Which importance score picks the best cubic operators

Example 1: cyclic ozone, in 6-31G

Cyclic ozone (O₃, SMILES O1OO1, with its heavy atoms numbered from the left). Its nuclei are fixed at these points, in Å:
O1 0 0 −0.79
O2 −0.685 0 0.395
O3 0.685 0 0.395
We keep 18 electrons in 24 localized RHF/6-31G orbitals, and freeze 6 core electrons. Filled in Hartree–Fock: 1 = s(O1), 2 = py(O1), 3 = σ(O1–O2), 4 = σ(O1–O3), 5 = s(O2), 6 = py(O2), 7 = σ(O2–O3), 8 = s(O3), 9 = py(O3). Empty: 10 = σ*(O1–O2), 11 = σ*(O1–O3), 12 = σ*(O2–O3). Outer (empty, and beyond the valence shells): 13–16 = s, px, py, pz on O1; 17–20 = s, px, py, pz on O2; 21–24 = s, px, py, pz on O3.

H is the Hamiltonian in these orbitals, defined by its integrals rounded to doubles, and E₀ is its lowest singlet energy, in this finite basis and not the continuum. Energies are in millihartree, measured from the Hartree–Fock energy, rounded to −224.10927 hartree. Hartree–Fock means the solution that our iterations reach, which need not be the lowest. Bounds are proved, rounding errors included, and other numbers are only computed. The bounds are rounded outwards, and the windows between them come from the printed numbers. A solve can stop short of its optimum, usually by under 0.1 millihartree, so two solves of the same program can differ slightly.

A lower bound L comes from a semidefinite program that writes H − L as a sum of squares, plus terms that vanish at this electron number and spin. The P, Q and G conditions supply the squares O†O in which O is a sum of terms a_p a_q (P), of terms a†_p a†_q (Q), or of terms a†_p a_q and a constant (G). The T2′ condition supplies (C + u)†(C + u) + (C + v)(C + v)†, whose three-body parts cancel. Here C is a sum of cubic terms a†_p a_q a_r, and u and v are sums of single annihilators. We use the doublet part of T2′, in which C has spin ½ and is a sum of terms E_pq a_r, where E_pq = a†_p↑ a_q↑ + a†_p↓ a_q↓. The dual program minimizes the energy over one- and two-electron density matrices that give the vanishing terms a zero mean and no allowed square a negative one. No real state need have these relaxed density matrices. A square's mean is a quadratic form in its coefficients, so each condition says that this form's matrix has no negative eigenvalue. To write it, we normal-order the terms with respect to Hartree–Fock, and count distinct products of spin-orbital operators as orthonormal.

An upper bound comes from a trial state, for which we try two or more choices of orbitals and starting point, suggested by a rough solve with T2′, and keep the most promising. Apart from the bound, we compute the state's second-order perturbation correction, from a random sample of its terms if there are too many to sum.

A selected-CI trial state of about 1 million determinants in localized orbitals gives E₀ ≤ −403.8, and second-order perturbation theory would lower its energy by 2.5. P, Q and G give E₀ ≥ −501.8, so the window between the bounds is 98.0 wide.

The whole T2′ matrix has rows for 24³ = 13824 index triples pqr. It gives E₀ ≥ −410.3, a window of 6.5. We now start from no triples, and add them in batches. In each round every score below proposes the remaining triples that it ranks highest, we solve with each proposal, and we keep the one that gains most. The batches' sizes are drawn at random, first as 2% to 4% of all triples and then as 45% to 90% of those that we have, and rounded to one figure. We stop once we have 97% of the whole matrix's gain, or when the next batch, before rounding, would take us past 70% of its triples. The triples pqr and prq go together, with the larger of their scores. We work out the scores with energies in hartree, and add 10⁻⁷ d_p d_q d_r to break ties. Here d_p is how far the trial state's occupation of p lies from Hartree–Fock's, and Γ_ps,qr = Σ_στ ⟨a†_pσ a†_sτ a_rτ a_qσ⟩ is the two-electron density matrix.
- median change: the median of d_p, d_q and d_r.
- occupied annihilators: how many of q and r are occupied in Hartree–Fock.
- exchange: the exchange integral (pq|qp) times d_r.
- integrals: the sum of (pq|sr)² over s ≠ r.
- discrepancy: the sum over s of the squared difference between the present relaxed Γ_ps,qr and the trial state's.
- random: a random number.

In order of the orbitals, d = 0.023, 0.019, 0.068, 0.068, 0.023, 0.019, 0.069, 0.023, 0.019, 0.076, 0.076, 0.076, 0.008, 0.005, 0.016, 0.005, 0.008, 0.005, 0.016, 0.005, 0.008, 0.005, 0.016, 0.005.

Before trying a change, we find the lowest and the fifth-lowest eigenvalue of the enlarged T2′ matrix at the present relaxed density matrices, in thousandths. A negative eigenvalue is a violation, and any above −0.05 is shown as 0. For each proposal we also give its two highest triples, and its commonest patterns. A pattern such as e†ff says that p is an empty valence orbital and q and r are filled, and o is outer.

Round 1, with a batch of at most 500 triples.
score | highest triples | patterns | lowest eigenvalue | fifth
median change | (12,12,12) (10,12,12) | e†fe 32%, e†eo 31%, f†ee 16% | −6.4 | −1.3
occupied annihilators | (12,7,7) (10,7,7) | f†ff 54%, e†ff 35%, o†ff 11% | −1.0 | −0.3
exchange | (1,12,1) (5,12,5) | f†ff 31%, o†fo 14%, o†eo 14% | −10.2 | −7.9
integrals | (7,12,12) (12,12,7) | f†ff 17%, f†fo 17%, e†fe 11% | −9.4 | −3.8
discrepancy | (9,9,2) (6,6,2) | f†ff 31%, e†ff 16%, e†fe 13% | −10.3 | −6.1
random | (23,16,2) (21,20,19) | o†fo 18%, f†fo 15%, o†oo 14% | 0 | 0
Gains (here and below, from the unrounded bounds), largest first: integrals 4.1, discrepancy 3.5, exchange 3.0, median change 0.45, occupied annihilators 0.31, random 0.00.
The best proposal makes 499 triples and gives E₀ ≥ −497.6, a window of 93.8.

Round 2, with a batch of at most 200 triples.
score | highest triples | patterns | lowest eigenvalue | fifth
median change | (10,12,12) (11,12,12) | e†eo 36%, o†ee 23%, e†fe 20% | −3.7 | −1.2
occupied annihilators | (10,7,7) (11,7,7) | e†ff 59%, f†ff 41% | −5.7 | −2.1
exchange | (1,12,1) (8,10,8) | f†ff 36%, o†fo 16%, f†fe 12% | −3.5 | −2.7
integrals | (2,15,1) (15,2,1) | o†fo 27%, o†oo 25%, f†fo 18% | −3.4 | −2.1
discrepancy | (6,9,6) (9,9,6) | e†ff 29%, f†ff 24%, f†eo 19% | −6.7 | −5.6
random | (18,20,18) (13,17,6) | f†fo 19%, o†fo 18% | −0.9 | −0.4
Gains, largest first: integrals 6.6, discrepancy 5.9, occupied annihilators 3.2, median change 1.9, exchange 1.4, random 0.55.
The best proposal makes 699 triples and gives E₀ ≥ −491.0, a window of 87.2.

Round 3, with a batch of at most 400 triples.
score | highest triples | patterns | lowest eigenvalue | fifth
median change | (10,12,12) (11,12,12) | e†eo 33%, e†fe 27%, o†ee 20% | −7.7 | −3.9
occupied annihilators | (10,7,7) (11,7,7) | f†ff 47%, e†ff 40%, o†ff 14% | −9.6 | −3.3
exchange | (1,12,1) (8,10,8) | o†fo 32%, f†ff 27%, f†fe 14% | −4.1 | −2.8
integrals | (11,7,4) (3,10,7) | f†eo 15%, e†fo 14%, e†ff 10% | −7.6 | −4.5
discrepancy | (9,9,2) (2,9,2) | e†ff 32%, f†eo 19%, f†ff 18% | −17.2 | −9.4
random | (3,9,1) (7,18,5) | o†fo 19%, o†oo 16%, f†fo 10% | −2.0 | −0.7
Gains, largest first: integrals 18.7, discrepancy 17.7, occupied annihilators 11.7, median change 7.2, exchange 2.6, random 2.0.
The best proposal makes 1099 triples and gives E₀ ≥ −472.4, a window of 68.6.

Round 4, with a batch of at most 800 triples.
score | highest triples | patterns | lowest eigenvalue | fifth
median change | (10,12,12) (11,12,12) | e†eo 20%, e†fe 14%, f†fe 13% | −9.0 | −7.3
occupied annihilators | (10,7,7) (11,7,7) | f†ff 56%, e†ff 25%, o†ff 20% | −11.1 | −5.1
exchange | (1,12,1) (8,10,8) | o†fo 24%, f†ff 14%, o†eo 12% | −7.9 | −5.7
integrals | (24,11,9) (10,20,6) | f†fo 17%, o†oo 14%, o†fo 13% | −5.9 | −4.1
discrepancy | (15,6,5) (15,9,8) | f†eo 32%, o†ff 28%, e†ff 17% | −17.2 | −12.1
random | (23,19,16) (22,21,19) | f†fo 16%, o†fo 16%, o†oo 14% | −2.5 | −1.9
Gains, largest first: discrepancy 28.1, integrals 16.3, occupied annihilators 15.0, median change 13.7, exchange 12.9, random 4.9.
The best proposal makes 1898 triples and gives E₀ ≥ −444.2, a window of 40.4.

Round 5, with a batch of at most 1000 triples.
score | highest triples | patterns | lowest eigenvalue | fifth
median change | (10,12,12) (11,12,12) | f†fe 16%, e†eo 15%, o†fe 14% | −5.8 | −4.4
occupied annihilators | (3,7,7) (4,7,7) | f†ff 56%, o†ff 37% | −2.2 | −2.1
exchange | (16,16,12) (22,22,10) | o†fo 23%, f†fo 14%, o†eo 13% | −3.6 | −2.3
integrals | (24,11,9) (10,20,6) | f†fo 21%, o†oo 16%, o†fo 14% | −3.4 | −2.7
discrepancy | (21,4,3) (17,4,3) | o†ff 31%, f†oo 28%, f†ff 13% | −4.7 | −3.6
random | (4,12,5) (20,23,7) | o†fo 24%, f†fo 14%, o†oo 13% | −1.4 | −1.2
Gains, largest first: integrals 14.2, discrepancy 13.1, exchange 9.3, median change 8.9, occupied annihilators 7.8, random 3.9.
The best proposal makes 2898 triples and gives E₀ ≥ −430.0, a window of 26.2.

Round 6, with a batch of at most 2000 triples.
score | highest triples | patterns | lowest eigenvalue | fifth
median change | (19,12,12) (23,12,12) | f†fe 15%, f†fo 15%, f†ff 14% | −4.9 | −4.5
occupied annihilators | (3,7,7) (4,7,7) | o†ff 33%, f†ff 26%, f†fe 17% | −4.9 | −3.5
exchange | (15,15,7) (16,16,7) | o†fo 18%, f†fe 12%, f†fo 11% | −4.3 | −4.0
integrals | (11,20,4) (3,24,10) | o†fo 19%, o†oo 16%, f†fo 13% | −4.4 | −3.5
discrepancy | (21,4,3) (17,4,3) | f†oo 30%, o†ff 24%, f†ff 15% | −4.9 | −4.6
random | (19,6,2) (6,12,7) | o†fo 22%, o†oo 15%, f†fo 13% | −2.5 | −1.7
Gains, largest first: occupied annihilators 13.0, discrepancy 13.0, integrals 11.3, exchange 10.3, median change 8.8, random 5.0.
The best proposal makes 4897 triples and gives E₀ ≥ −417.0, a window of 13.2.

Round 7, with a batch of at most 3000 triples.
score | highest triples | patterns | lowest eigenvalue | fifth
median change | (19,12,12) (23,12,12) | f†fo 50%, e†fo 14%, o†fe 13% | −1.1 | −1.0
occupied annihilators | (23,10,5) (11,23,5) | f†fo 44%, o†fo 28%, e†fo 14% | −1.3 | −1.0
exchange | (15,15,7) (16,16,7) | o†fo 27%, f†fo 21%, o†oo 10% | −1.4 | −1.1
integrals | (11,20,4) (3,24,10) | o†fo 25%, o†oo 20%, f†fo 14% | −1.4 | −1.2
discrepancy | (1,24,10) (1,20,11) | f†oo 25%, o†fo 15%, f†fo 14% | −1.6 | −1.2
random | (17,13,6) (23,19,17) | o†fo 27%, f†fo 18%, o†oo 17% | −1.0 | −0.7
Gains, largest first: discrepancy 5.4, integrals 5.1, exchange 4.8, median change 4.3, occupied annihilators 4.0, random 3.3.
The best proposal makes 7897 triples and gives E₀ ≥ −411.6, a window of 7.8.

So 57% of the triples gain 90.2 of the possible 91.5, or 99%.

Example 2: formaldoxime with its C–H5 bond stretched to 1.25 Å, in 6-31G

The definitions and methods carry over from above, with every symbol now referring to this example.

Formaldoxime (CH₃NO, SMILES C=NO), with its C–H5 bond stretched from 1.08 to 1.25 Å. Its nuclei are fixed at these points, in Å:
C −0.166 −1.136 0
N 0.489 −0.064 0
O −0.259 1.105 0
H4 −1.25 −1.193 0
H5 0.499 −2.195 0
H6 0.397 1.816 0
We keep 18 electrons in 30 localized RHF/6-31G orbitals, and freeze 6 core electrons. Filled in Hartree–Fock: 1 = σ(C–N), 2 = πz(C–N), 3 = σ(C–H4), 4 = σ(C–H5), 5 = sp(N), 6 = σ(N–O), 7 = sp(O), 8 = pz(O), 9 = σ(O–H6). Empty: 10 = σ*(C–N), 11 = πz*(C–N), 12 = σ*(C–H4), 13 = σ*(C–H5), 14 = σ*(N–O), 15 = σ*(O–H6). Outer (empty, and beyond the valence shells): 16–19 = s, px, py, pz on C; 20–23 = s, px, py, pz on N; 24–27 = s, px, py, pz on O; 28 = s on H4; 29 = s on H5; 30 = s on H6.

Energies are in millihartree, measured from the Hartree–Fock energy, rounded to −168.74356 hartree.

A selected-CI trial state of about 2 million determinants in localized orbitals gives E₀ ≤ −357.9, and second-order perturbation theory would lower its energy by 3.5. P, Q and G give E₀ ≥ −462.3, so the window between the bounds is 104.4 wide.

The whole T2′ matrix has rows for 30³ = 27000 index triples pqr. It gives E₀ ≥ −364.8, a window of 6.9. We now start from no triples, and add them in batches.
- least change: the least of d_p, d_q and d_r.
- occupied indices: how many of p, q and r are occupied in Hartree–Fock.
- amplitudes: the sum over s of the squared first-order amplitude (pq|sr)/(|f_p − f_q| + |f_s − f_r|), with f the diagonal of the spin-averaged Fock matrix, when q and r are occupied and p and s empty or the reverse.
- relaxed Γ: the sum of Γ_ps,qr² over s in the present relaxed density matrices, for p and s different from q and r.

In order of the orbitals, d = 0.023, 0.094, 0.028, 0.040, 0.028, 0.045, 0.020, 0.030, 0.026, 0.023, 0.099, 0.023, 0.034, 0.049, 0.025, 0.003, 0.003, 0.003, 0.005, 0.006, 0.010, 0.003, 0.006, 0.006, 0.010, 0.004, 0.016, 0.003, 0.002, 0.002.

Round 1, with a batch of at most 1000 triples.
score | highest triples | patterns | lowest eigenvalue | fifth
least change | (11,11,11) (2,11,11) | f†ff 34%, f†fe 29%, e†ff 15% | −15.2 | −10.1
median change | (11,11,11) (2,11,11) | f†fe 16%, e†fe 14%, e†eo 12% | −9.9 | −6.9
occupied indices | (2,2,2) (2,6,2) | f†ff 73%, f†fe 18% | −7.7 | −4.4
occupied annihilators | (11,2,2) (2,2,2) | f†ff 56%, e†ff 36% | −15.4 | −3.0
amplitudes | (11,2,2) (2,11,11) | f†eo 27%, o†ff 22%, e†ff 20% | −15.7 | −11.7
relaxed Γ | (2,11,11) (11,2,2) | e†ff 25%, f†eo 23%, o†ff 19% | −16.6 | −12.7
Gains (here and below, from the unrounded bounds), largest first: relaxed Γ 22.8, amplitudes 21.6, least change 3.1, occupied annihilators 3.1, median change 1.8, occupied indices 1.1.
The best proposal makes 1000 triples and gives E₀ ≥ −439.5, a window of 81.6.

Round 2, with a batch of at most 600 triples.
score | highest triples | patterns | lowest eigenvalue | fifth
least change | (11,11,11) (11,11,2) | f†ff 38%, f†fe 35%, e†fe 17% | −15.9 | −11.7
median change | (11,11,11) (11,11,2) | e†eo 17%, e†fe 15%, f†fe 10% | −13.7 | −8.4
occupied indices | (2,2,2) (2,6,2) | f†ff 100% | −9.6 | −7.1
occupied annihilators | (2,2,2) (2,6,2) | f†ff 72%, e†ff 23% | −9.3 | −6.7
amplitudes | (2,23,11) (4,29,13) | f†eo 37%, o†ff 28%, f†oo 23% | −4.6 | −3.1
relaxed Γ | (12,2,2) (2,12,12) | o†ff 31%, f†eo 27%, e†ff 18% | −6.0 | −4.0
Gains, largest first: relaxed Γ 14.0, least change 12.7, amplitudes 11.2, occupied indices 11.0, occupied annihilators 9.6, median change 9.2.
The best proposal makes 1600 triples and gives E₀ ≥ −425.5, a window of 67.6.

Round 3, with a batch of at most 1000 triples.
score | highest triples | patterns | lowest eigenvalue | fifth
least change | (11,11,11) (11,11,2) | f†ff 34%, f†fe 33%, e†fe 20% | −16.4 | −12.0
median change | (11,11,11) (11,11,2) | f†fe 13%, e†fe 12%, e†eo 12% | −15.0 | −9.6
occupied indices | (2,2,2) (2,6,2) | f†ff 73%, f†fe 23% | −13.8 | −11.6
occupied annihilators | (2,2,2) (2,6,2) | f†ff 72%, o†ff 16%, e†ff 12% | −10.4 | −8.5
amplitudes | (4,29,13) (2,19,11) | f†eo 37%, f†oo 32%, o†ff 24% | −2.8 | −1.6
relaxed Γ | (23,8,3) (13,8,3) | o†ff 27%, f†eo 24%, f†oo 19% | −7.1 | −3.7
Gains, largest first: occupied indices 16.2, occupied annihilators 14.9, least change 14.6, median change 12.6, relaxed Γ 10.7, amplitudes 7.0.
The best proposal makes 2600 triples and gives E₀ ≥ −409.4, a window of 51.5.

Round 4, with a batch of at most 2000 triples.
score | highest triples | patterns | lowest eigenvalue | fifth
least change | (11,11,11) (11,11,2) | f†fe 35%, e†fe 31%, e†ee 11% | −8.9 | −5.6
median change | (11,11,11) (11,11,2) | o†fe 14%, e†eo 14%, e†fo 13% | −6.3 | −4.5
occupied indices | (3,11,1) (2,10,8) | f†fo 46%, f†fe 34%, o†ff 15% | −6.0 | −2.0
occupied annihilators | (13,7,2) (11,9,1) | o†ff 42%, e†fe 20%, f†fe 19% | −7.0 | −4.0
amplitudes | (4,29,13) (2,19,11) | f†eo 36%, f†oo 34%, o†ff 24% | −3.0 | −2.2
relaxed Γ | (27,7,2) (19,8,2) | f†oo 29%, o†ff 24%, f†eo 24% | −4.1 | −3.4
Gains, largest first: relaxed Γ 14.6, occupied annihilators 14.4, least change 13.3, median change 11.5, occupied indices 9.3, amplitudes 9.1.
The best proposal makes 4599 triples and gives E₀ ≥ −394.7, a window of 36.8.

Round 5, with a batch of at most 2000 triples.
score | highest triples | patterns | lowest eigenvalue | fifth
least change | (11,11,11) (11,11,2) | f†fe 32%, e†fe 27%, e†ee 10% | −6.7 | −4.1
median change | (11,11,11) (11,11,2) | f†fo 17%, o†fe 15%, e†fo 14% | −4.4 | −3.3
occupied indices | (3,11,1) (8,10,2) | f†fo 59%, f†fe 32% | −4.5 | −1.5
occupied annihilators | (11,9,1) (12,9,2) | f†fe 28%, e†fe 24%, o†ff 17% | −5.3 | −3.0
amplitudes | (1,18,11) (1,22,11) | f†oo 49%, f†eo 33%, o†ff 15% | −0.6 | −0.3
relaxed Γ | (3,27,19) (27,7,3) | f†eo 20%, f†oo 18%, o†fe 11% | −3.3 | −2.3
Gains, largest first: least change 11.1, occupied annihilators 9.8, median change 9.3, relaxed Γ 7.5, occupied indices 6.2, amplitudes 1.2.
The best proposal makes 6599 triples and gives E₀ ≥ −383.6, a window of 25.7.

Round 6, with a batch of at most 5000 triples.
score | highest triples | patterns | lowest eigenvalue | fifth
least change | (27,10,10) (7,27,9) | f†fo 19%, o†fo 14%, e†fo 12% | −2.8 | −2.2
median change | (11,25,11) (25,11,11) | f†fo 35%, e†fo 18%, o†fe 18% | −2.6 | −1.6
occupied indices | (2,24,2) (2,23,2) | f†fo 44%, e†fo 18%, o†fe 18% | −2.5 | −1.5
occupied annihilators | (25,4,2) (25,5,2) | f†fo 36%, e†fo 24%, o†fe 24% | −2.7 | −1.8
amplitudes | (1,18,11) (1,22,11) | f†oo 26%, f†fo 15%, f†eo 14% | −2.3 | −1.6
relaxed Γ | (5,23,12) (5,18,11) | f†oo 23%, f†fo 15%, o†fe 14% | −2.8 | −2.2
Gains, largest first: relaxed Γ 11.1, occupied annihilators 9.5, least change 8.9, occupied indices 8.3, median change 8.2, amplitudes 6.8.
The best proposal makes 11599 triples and gives E₀ ≥ −372.5, a window of 14.6.

Round 7, with a batch of at most 7000 triples.
score | highest triples | patterns | lowest eigenvalue | fifth
least change | (27,10,10) (7,27,9) | o†fo 20%, o†eo 17%, o†oo 14% | −1.8 | −1.4
median change | (11,25,11) (11,21,11) | f†fo 21%, e†fo 14%, o†fo 14% | −1.2 | −1.0
occupied indices | (2,24,2) (2,23,2) | o†fo 50%, f†fo 21%, e†fo 14% | −1.8 | −1.2
occupied annihilators | (17,9,2) (23,9,4) | o†fo 50%, f†fo 21%, e†fo 14% | −1.8 | −1.2
amplitudes | (2,28,12) (3,19,14) | f†fo 20%, e†fo 14%, o†fo 14% | −1.8 | −1.1
relaxed Γ | (6,23,8) (20,23,8) | o†fo 26%, o†eo 13%, f†fo 12% | −1.1 | −0.9
Gains, largest first: occupied annihilators 5.9, least change 5.8, occupied indices 5.8, amplitudes 5.4, median change 4.6, relaxed Γ 3.5.
The best proposal makes 18599 triples and gives E₀ ≥ −366.6, a window of 8.7.

So 69% of the triples gain 95.7 of the possible 97.5, or 98%.

Example 3: aminocarbene, in 6-31G

The definitions and methods carry over from above, with every symbol now referring to this example.

Aminocarbene (CH₃N, SMILES [CH]N). Its nuclei are fixed at these points, in Å:
C 0.189 −0.753 0
N −0.027 0.523 0
H3 −0.777 −1.298 0
H4 −0.934 1.004 0
H5 0.769 1.15 0
We keep 12 electrons in 22 localized RHF/6-31G orbitals, and freeze 4 core electrons. Filled in Hartree–Fock: 1 = sp(C), 2 = σ(C–N), 3 = πz(C–N), 4 = σ(C–H3), 5 = σ(N–H4), 6 = σ(N–H5). Empty: 7 = σ*(C–N), 8 = πz*(C–N), 9 = σ*(C–H3), 10 = σ*(N–H4), 11 = σ*(N–H5). Outer (empty, and beyond the valence shells): 12–15 = s, px, py, pz on C; 16–19 = s, px, py, pz on N; 20 = s on H3; 21 = s on H4; 22 = s on H5.

Energies are in millihartree, measured from the Hartree–Fock energy, rounded to −93.93404 hartree.

A selected-CI trial state of about 1.8 million determinants in localized orbitals gives E₀ ≤ −212.5, and second-order perturbation theory would lower its energy by 0.28. P, Q and G give E₀ ≥ −276.0, so the window between the bounds is 63.5 wide.

The whole T2′ matrix has rows for 22³ = 10648 index triples pqr. It gives E₀ ≥ −214.6, a window of 2.1. We now start from no triples, and add them in batches.
- least change: the least of d_p, d_q and d_r.
- integrals: the sum of (pq|sr)² over s ≠ r.
- trial Γ: the sum of Γ_ps,qr² over s in the trial state, for p and s different from q and r.
- discrepancy: the sum over s of the squared difference between the present relaxed Γ_ps,qr and the trial state's.
- random: a random number.

In order of the orbitals, d = 0.050, 0.024, 0.058, 0.030, 0.028, 0.028, 0.024, 0.067, 0.025, 0.028, 0.023, 0.006, 0.008, 0.005, 0.002, 0.003, 0.004, 0.004, 0.011, 0.003, 0.002, 0.002.

Round 1, with a batch of at most 400 triples.
score | highest triples | patterns | lowest eigenvalue | fifth
least change | (8,8,8) (3,8,8) | f†ff 31%, f†fe 28%, e†fe 15% | −12.2 | −8.0
median change | (8,8,8) (3,8,8) | f†fe 18%, f†ff 14%, e†fe 11% | −11.8 | −7.4
integrals | (5,10,10) (10,10,5) | f†fo 15%, e†eo 13%, f†fe 13% | −6.6 | −3.8
trial Γ | (8,3,3) (8,1,1) | f†eo 26%, o†ff 22%, e†ff 21% | −8.6 | −4.8
discrepancy | (4,4,1) (2,2,1) | e†ff 33%, f†ee 23%, f†ff 15% | −15.2 | −8.7
random | (8,15,7) (20,12,10) | o†oo 17%, o†fo 14%, o†eo 11% | −0.6 | 0
Gains (here and below, from the unrounded bounds), largest first: discrepancy 10.7, trial Γ 6.6, integrals 3.3, least change 2.1, median change 1.9, random 0.01.
The best proposal makes 400 triples and gives E₀ ≥ −265.3, a window of 52.8.

Round 2, with a batch of at most 300 triples.
score | highest triples | patterns | lowest eigenvalue | fifth
least change | (8,8,3) (8,8,1) | f†fe 33%, f†ff 28%, e†fe 23% | −5.6 | −3.7
median change | (8,8,3) (8,8,1) | f†fe 15%, f†fo 13%, e†fe 12% | −5.9 | −4.1
integrals | (10,10,5) (11,11,6) | f†fo 20%, e†eo 17%, e†fe 14% | −6.0 | −4.0
trial Γ | (13,1,1) (3,19,10) | f†eo 40%, o†ff 33%, f†oo 16% | −8.5 | −4.4
discrepancy | (8,8,3) (2,19,8) | o†ff 35%, f†eo 32%, f†ff 14% | −7.0 | −4.8
random | (14,21,8) (18,22,21) | o†oo 14%, o†fo 12%, o†eo 11% | −2.3 | −0.8
Gains, largest first: discrepancy 14.4, trial Γ 13.9, integrals 9.5, median change 4.4, least change 3.8, random 1.5.
The best proposal makes 700 triples and gives E₀ ≥ −251.0, a window of 38.5.

Round 3, with a batch of at most 600 triples.
score | highest triples | patterns | lowest eigenvalue | fifth
least change | (1,8,3) (1,3,3) | f†fe 37%, e†fe 27%, f†ff 19% | −5.6 | −3.9
median change | (10,8,8) (9,8,8) | f†fo 26%, f†fe 14%, e†fo 11% | −5.1 | −3.3
integrals | (10,10,5) (11,11,6) | f†fo 14%, o†fo 13%, e†eo 12% | −7.2 | −3.7
trial Γ | (5,19,10) (6,19,11) | f†eo 32%, f†oo 24%, o†ff 16% | −9.0 | −4.1
discrepancy | (15,5,3) (17,3,3) | o†ff 25%, f†eo 24%, f†oo 18% | −6.5 | −4.0
random | (15,6,2) (6,18,4) | o†fo 14%, o†oo 13%, o†eo 12% | −3.8 | −1.6
Gains, largest first: integrals 14.2, trial Γ 13.9, discrepancy 13.1, least change 6.1, median change 6.1, random 5.0.
The best proposal makes 1300 triples and gives E₀ ≥ −236.7, a window of 24.2.

Round 4, with a batch of at most 800 triples.
score | highest triples | patterns | lowest eigenvalue | fifth
least change | (1,8,3) (1,3,3) | f†fe 33%, e†fe 29%, f†ff 14% | −5.0 | −3.2
median change | (10,8,8) (9,8,8) | f†fo 27%, f†fe 17% | −4.5 | −2.6
integrals | (19,22,19) (20,20,12) | o†oo 14%, o†fo 14%, o†eo 12% | −3.8 | −1.6
trial Γ | (13,4,1) (3,17,8) | f†eo 34%, f†oo 24%, o†ff 18% | −3.9 | −2.2
discrepancy | (15,5,3) (15,6,3) | f†oo 33%, o†ff 26%, f†eo 22% | −4.8 | −2.4
random | (16,21,5) (13,11,1) | o†fo 17%, o†eo 12%, f†fo 12% | −1.4 | −0.6
Gains, largest first: trial Γ 10.7, discrepancy 9.8, integrals 7.1, least change 6.1, median change 5.7, random 2.6.
The best proposal makes 2100 triples and gives E₀ ≥ −226.0, a window of 13.5.

Round 5, with a batch of at most 1000 triples.
score | highest triples | patterns | lowest eigenvalue | fifth
least change | (4,8,3) (4,3,3) | f†fe 24%, e†fe 20%, f†ff 11% | −3.7 | −2.5
median change | (11,8,8) (14,8,8) | f†fo 29%, f†fe 14%, e†fo 11% | −2.9 | −1.8
integrals | (19,22,19) (20,20,12) | o†oo 18%, o†fo 16%, o†eo 13% | −2.8 | −1.8
trial Γ | (6,17,9) (5,14,13) | f†oo 20%, f†fo 14%, f†eo 13% | −2.4 | −1.3
discrepancy | (17,2,2) (2,17,17) | f†oo 29%, o†ff 12%, f†fe 11% | −3.5 | −2.2
random | (14,19,8) (1,14,6) | o†fo 15%, o†eo 14%, o†oo 13% | −1.0 | −0.6
Gains, largest first: integrals 5.7, discrepancy 5.4, trial Γ 4.7, least change 4.6, median change 3.5, random 1.9.
The best proposal makes 3100 triples and gives E₀ ≥ −220.3, a window of 7.8.

Round 6, with a batch of at most 3000 triples.
score | highest triples | patterns | lowest eigenvalue | fifth
least change | (4,8,3) (4,3,3) | f†fo 11%, o†fo 11% | −2.3 | −1.7
median change | (11,8,8) (14,8,8) | f†fo 20%, e†fo 16%, o†fe 16% | −2.3 | −1.6
integrals | (3,15,1) (9,14,1) | o†fo 14%, o†oo 13%, o†eo 12% | −2.3 | −1.6
trial Γ | (6,17,9) (5,14,13) | f†oo 16%, f†fo 14%, o†fe 11% | −2.3 | −1.6
discrepancy | (6,19,15) (1,19,15) | f†oo 15%, f†fo 13%, o†fe 13% | −2.4 | −1.8
random | (15,21,19) (10,19,2) | o†fo 17%, o†eo 13%, o†oo 13% | −1.6 | −0.8
Gains, largest first: discrepancy 4.9, trial Γ 4.9, integrals 4.5, median change 4.4, least change 3.9, random 3.0.
The best proposal makes 6100 triples and gives E₀ ≥ −215.4, a window of 2.9.

So 57% of the triples gain 60.6 of the possible 61.4, or 99%.